Enclosing the natural occupation numbers of 1,3,5-trioxane

1,3,5-Trioxane, C₃H₆O₃, has the SMILES C1OCOCO1, whose order numbers its heavy atoms. The conformer taken has these (x, y, z) in Å and their images under x → −x: C1 (1.15, 0.06, −0.67), O2 (0, 0.50, −1.35), O4 (−1.17, 0.50, 0.67), C5 (0, 0.06, 1.33), H on C1 (2.02, 0.49, −1.17), H on C1 (1.20, −1.05, −0.69), H on C5 (0, −1.05, 1.39), H on C5 (0, 0.49, 2.33). Ĥ is the Coulomb Hamiltonian of 6 electrons (42 more are frozen) in 10 orbitals: 14a′² 9a″² 15a′² of Hartree–Fock (RHF) in cc-pVDZ, and the span of their 7 most occupied MP2 natural virtuals. Its rounded integrals define a finite-basis problem, not the continuum one. Energies are in mEh, with totals counted from E(RHF) = −341.676 Eh. The Fock levels are 14a′ −471 (53% on O2), 9a″ −470, 15a′ −439 (29% on H), 16a′ 700, 10a″ 710 (23% on C5), 17a′ 731 (42% on C5), 11a″ 750, 18a′ 878, 12a″ 1033 and 19a′ 1037. Percentages are uncertified weights of orbitals on atoms (all H together) and, below, of vectors in excitations i → a of the RHF determinant (only the largest are listed).

ψ is the lowest of 2510 ¹A′ states (in Cs), and n₁ ≥ … ≥ n₁₀ are the eigenvalues of its spin-summed one-electron density matrix. Given sharp floors L under its energy and β under the next level, bound them from the energies E and occupations of trial states φ: the normalized Møller–Plesset wavefunctions through a given order. Bounds are rounded outwards. Widths are taken from the printed bounds; other table entries, intermediate steps and diagnostics use unrounded values.

As an exception, sums of occupations come from their rounded bounds. The margin (±) from Weyl's inequality is rounded up.

The second ¹A′ level (56% 9a″ → 10a″), rounded down, is β = 744. A verified Cholesky factorization of Ĥ − β plus a rank-one term proves that only ψ lies below it (this step needs the whole matrix, and is not timed below). A converged Temple bound gives L ≈ −30.673. By Eckart, the angle between φ and ψ has sin²θ ≤ (E − L)/(β − L). Half of any orbital's occupation is a probability, sin²α, and no measurement separates two states by more than their angle, so α moves by at most θ. By min–max this holds for each n_k.

Order 2 lies 0.11213 above L, so θ ≤ arcsin √(0.11213/774.673) ≈ 0.01204. Its n₄ = 0.00767 has α = 0.0620, so ψ's lies between 2 sin²(0.0620 − θ) and 2 sin²(0.0620 + θ), in [0.0049, 0.0110]. Its n₃ = 1.99011 has α = 1.5004, so ψ's lies between 2 sin²(1.5004 − θ) and 2 sin²(1.5004 + θ), in [1.9864, 1.9933]. Weyl's inequality with the trace distance gives only n₄ = 0.0077 ± 0.0241, which does not even prove it positive. The last column divides by the uncertified true n₄ = 0.00844.
φ | dimension | ms to find φ | E − L | θ ≤ | true θ (uncertified) | n₃ of φ | of ψ | n₄ of φ | of ψ | width/n₄
RHF | 1 | <0.1 | 30.7 | 0.201 | 0.12 | 2 | [1.920, 2] | 0 | [0, 0.080] | 9.5
order 1 | 133 | 7 | 1.60 | 0.0455 | 0.029 | 1.9927 | [1.977, 2] | 0.0054 | [0, 0.019] | 2.3
order 2 | 1518 | 13 | 0.112 | 0.0121 | 0.0082 | 1.9901 | [1.9864, 1.9933] | 0.0077 | [0.0049, 0.0110] | 0.72
order 3 | 2510 | 20 | 0.00933 | 0.00348 | 0.0025 | 1.9894 | [1.9883, 1.9904] | 0.0083 | [0.0073, 0.0092] | 0.23
order 4 | 2510 | 27 | 0.000842 | 0.00105 | 0.00074 | 1.9892 | [1.98886, 1.98948] | 0.0084 | [0.00813, 0.00868] | 0.065

With order 4's θ ≤ 0.00105:
occupation | φ's natural orbital | in φ | α | in ψ
n₁ | 100% 15a′ | 1.9937 | 1.5147 | [1.99348, 1.99396]
n₂ | 100% 14a′ | 1.9892 | 1.4973 | [1.98892, 1.98954]
n₃ | 100% 9a″ | 1.9892 | 1.4971 | [1.98886, 1.98948]
n₄ | 95% 18a′ | 0.0084 | 0.0649 | [0.00813, 0.00868]
n₅ | 65% 12a″ | 0.0062 | 0.0557 | [0.00597, 0.00645]
n₆ | 62% 19a′ | 0.0061 | 0.0554 | [0.00590, 0.00637]
n₇ | 42% 11a″ | 0.0019 | 0.0304 | [0.00172, 0.00198]
n₈ | 63% 17a′ | 0.0018 | 0.0302 | [0.00169, 0.00195]
n₉ | 93% 16a′ | 0.0017 | 0.0295 | [0.00162, 0.00188]
n₁₀ | 71% 10a″ | 0.0017 | 0.0293 | [0.00160, 0.00185]

The weak occupations, from n₄ on, add up to [0.0266, 0.0292], while 6 less the others gives [0.0270, 0.0288]. Provably none lies between 0.02 and 1.98, a common rule for choosing active orbitals. Lowering L by 0.1 would widen n₄ to [0.0057, 0.0117], by 1 to [0.001, 0.021] and by 10 to [0, 0.063].